Free energy of the lattice gas on the bilayer kagome lattice with two types of bond

The infinite bilayer kagome lattice has sites A to F in each cell (x,y). With a bare letter meaning cell 0, the bonds of type 1 are the translates of A–C, A–C(−1,0), A–E, A–E(0,−1), B–D, B–D(−1,0), B–F, B–F(0,−1), C–E, C–E(1,−1), D–F and D–F(1,−1); those of type 2 are the translates of A–B, C–D and E–F. Each site holds n = 0 or 1 particles. The Boltzmann weight has a factor (1/8)^(nᵢnⱼ) for each bond of type 1, (5/2)^(nᵢnⱼ) for each bond of type 2 and (1/5)^nᵢ for each site. Z sums these weights on a box of N sites with free boundaries. Bound p = lim (ln Z)/N, which is −βf per site.

Bounds are rounded outwards (lower ones down, upper ones up). Gaps and percentages come from the printed numbers.

Give the states 0, 1 independent probabilities (10/11, 1/11) on every site. By Gibbs–Bogoliubov, p is at least any state's entropy plus its mean log weight, here 0.30464 + (2/121) ln(1/8) + 0.00413 ln(5/2) + (1/11) ln(1/5), so p ≥ 0.1277.

Order the sites by y, then x, then letter, and write the weight as a product of one factor W per site, which depends on that site and on a few earlier ones, its shield. Summing over the last site turns its W into a number R(shield), and so on backwards, so each site multiplies Z by between min R and max R. Moving a positive factor from some sites in one W to their translates in another leaves p unchanged, and can make R more even. Each site is numbered 0, and its shield 1, 2, … is the first k of its list, but always includes those before the semicolon, with which it interacts.
A: C(−1,0), E(0,−1); E(1,−1), D(−1,0), F(0,−1), F(1,−1), E(−1,0), E(2,−1), F(−1,0)
B: A, D(−1,0), F(0,−1); F(1,−1), E(1,−1), F(−1,0), F(2,−1), E(−1,0), E(2,−1)
C: A, E(1,−1); B, F(1,−1), E(2,−1), F(2,−1), E(−1,0), F(−1,0), E(3,−1)
D: C, B, F(1,−1); F(2,−1), A, E(1,−1), E(2,−1), F(−1,0), E(−1,0)
E: C, A; D, B, E(−1,0), F(−1,0), E(2,−1), E(−2,0), E(1,−1)
F: E, D, B; F(−1,0), E(−1,0), F(2,−1), F(−2,0), F(1,−1), E(2,−1)

With nothing moved, only the sites that interact with site 0 matter.
A: W = (1/8)^(n₀n₁ + n₀n₂) · (1/5)^n₀, so R(00) = 1 + 1/5 = 6/5, R(01) = R(10) = 1 + 1/40 = 41/40, R(11) = 1 + 1/320 = 321/320.
B: W = (1/8)^(n₀n₂ + n₀n₃) · (5/2)^(n₀n₁) · (1/5)^n₀, so R(000) = 1 + 1/5 = 6/5, R(001) = R(010) = 1 + 1/40 = 41/40, R(011) = 1 + 1/320 = 321/320, R(100) = 1 + 1/2 = 3/2, R(101) = R(110) = 1 + 1/16 = 17/16, R(111) = 1 + 1/128 = 129/128.
C: W = (1/8)^(n₀n₁ + n₀n₂) · (1/5)^n₀, so R(00) = 1 + 1/5 = 6/5, R(01) = R(10) = 1 + 1/40 = 41/40, R(11) = 1 + 1/320 = 321/320.
D: W = (1/8)^(n₀n₂ + n₀n₃) · (5/2)^(n₀n₁) · (1/5)^n₀, so R(000) = 1 + 1/5 = 6/5, R(001) = R(010) = 1 + 1/40 = 41/40, R(011) = 1 + 1/320 = 321/320, R(100) = 1 + 1/2 = 3/2, R(101) = R(110) = 1 + 1/16 = 17/16, R(111) = 1 + 1/128 = 129/128.
E: W = (1/8)^(n₀n₁ + n₀n₂) · (1/5)^n₀, so R(00) = 1 + 1/5 = 6/5, R(01) = R(10) = 1 + 1/40 = 41/40, R(11) = 1 + 1/320 = 321/320.
F: W = (1/8)^(n₀n₂ + n₀n₃) · (5/2)^(n₀n₁) · (1/5)^n₀, so R(000) = 1 + 1/5 = 6/5, R(001) = R(010) = 1 + 1/40 = 41/40, R(011) = 1 + 1/320 = 321/320, R(100) = 1 + 1/2 = 3/2, R(101) = R(110) = 1 + 1/16 = 17/16, R(111) = 1 + 1/128 = 129/128.
Hence 321/320 × 321/320 × 321/320 × 321/320 × 321/320 × 321/320 ≤ e^(6p) ≤ 6/5 × 3/2 × 6/5 × 3/2 × 6/5 × 3/2, and 0.003 ≤ p ≤ 0.294.

At k = 2, move factors from 2 of B to 0 of D; 3 of B to 0 of F; 2 of D to 0 of B; 3 of D to 0 of F; 2 of E to 0 of A; 1 of E to 0 of C; 3 of F to 0 of B; 2 of F to 0 of D; 2,3 of B to 0,3 of D and 1,2 of E to 0,1 of C.
A: W = (1/8)^(n₀n₁ + n₀n₂) · (1/5)^n₀ · (6/7)^n₀, so R(00) = 1 + 0.171 = 1.171, R(01) = R(10) = 1 + 0.021 = 1.021, R(11) = 1 + 0.003 = 1.003.
B: W = (1/8)^(n₀n₂ + n₀n₃) · (5/2)^(n₀n₁) · (1/5)^n₀ · (4/3)^(n₂ + n₃) · (9/10)^(2n₀) · (7/9)^(n₂n₃), so R(000) = 1 + 0.162 = 1.162, R(001) = R(010) = 1.333 + 0.027 = 1.360, R(011) = 1.3827 + 0.0035 ≈ 1.386, R(100) = 1 + 0.405 = 1.405, R(101) = R(110) = 1.333 + 0.068 = 1.401, R(111) = 1.38272 + 0.00875 ≈ 1.391.
C: W = (1/8)^(n₀n₁ + n₀n₂) · (1/5)^n₀ · (6/7)^n₀ · (8/7)^(n₀n₁), so R(00) = 1 + 6/35 = 41/35, R(01) = 1 + 3/140 = 143/140, R(10) = 1 + 6/245 = 251/245, R(11) = 1 + 3/980 = 983/980.
D: W = (1/8)^(n₀n₂ + n₀n₃) · (5/2)^(n₀n₁) · (1/5)^n₀ · (3/4)^n₀ · (10/9)^n₂ · (7/6)^n₃ · (11/13)^n₀ · (9/7)^(n₀n₃), so R(000) = 1 + 0.127 = 1.127, R(001) = 1.190, R(010) = 1.129, R(011) = 1.300, R(100) = 1 + 0.317 = 1.317, R(101) = 1.226, R(110) = 1.155, R(111) = 1.305.
E: W = (1/8)^(n₀n₁ + n₀n₂) · (1/5)^n₀ · (7/6)^(n₁ + n₂) · (7/8)^(n₁n₂), so R(00) = 1 + 0.200 = 1.200, R(01) = R(10) = 1.167 + 0.029 = 1.196, R(11) = 1.191 + 0.004 = 1.195.
F: W = (1/8)^(n₀n₂ + n₀n₃) · (5/2)^(n₀n₁) · (1/5)^n₀ · (3/4)^n₀ · (6/7)^n₀ · (10/9)^n₃ · (13/11)^n₂, so R(000) = 1 + 0.129 = 1.129, R(001) = 1.129, R(010) = 1.201, R(011) = 1.316, R(100) = 1 + 0.321 = 1.321, R(101) = 1.156, R(110) = 1.229, R(111) = 1.320.
Hence, rounding outwards, 1.002 × 1.162 × 983/980 × 1.126 × 1.194 × 1.128 ≤ e^(6p) ≤ 1.172 × 1.405 × 41/35 × 1.318 × 1.200 × 1.322, and 0.095 ≤ p ≤ 0.233.

Next, arbitrary moved factors are optimized for each side separately, the lower one by a local search. The upper bound is then the Markov entropy decomposition, which replaces the entropy per site by that of a site given its shield. Gaps are relative to Δ = p + 1.0368, the gain over uniformly random states, which is 1.19 at the midpoint of the best bounds.
k | shield states | p ≥ | p ≤ | gap/Δ | time
2 | 36 | 0.146 | 0.161 | 1.3% | 0.2 s
3 | 48 | 0.146 | 0.158 | 1.0% | 0.2 s
4 | 96 | 0.1513 | 0.1559 | 0.39% | 0.2 s
5 | 192 | 0.15390 | 0.15491 | 0.085% | 0.3 s
6 | 384 | 0.15405 | 0.15425 | 0.017% | 0.5 s
7 | 768 | 0.154101 | 0.154199 | 0.0082% | 1 s
8 | 1,536 | 0.154110 | 0.154168 | 0.0049% | 4 s
9 | 3,072 | 0.154118 | 0.154142 | 0.0020% | 19 s

The Bethe approximation, 0.15499, lies 0.071% of Δ above the best upper bound. At k = 6, the upper bound is 0.294 with nothing moved, 0.1716 with one-site factors, 0.15460 with pairs, 0.15426 with triples and 0.15425 with four-site factors, as with all factors.

The local distribution that attains the k = 9 upper bound has, uncertified, ⟨nᵢnⱼ⟩ = 0.003 on type 1, ⟨nᵢnⱼ⟩ = 0.029 on type 2 and ⟨nᵢ⟩ = 0.121, against 0.008, 0.008 and 0.091 in the product state. With the weight (1/5)^(nᵢ) changed to w^(nᵢ), w = 20/101 gives p ≤ 0.152945 and w = 101/500 gives p ≤ 0.155347. As p is convex in ln w, with slope ⟨nᵢ⟩, chords to p ≥ 0.154118 prove 0.1178 ≤ ⟨nᵢ⟩ ≤ 0.1236, averaged over sites.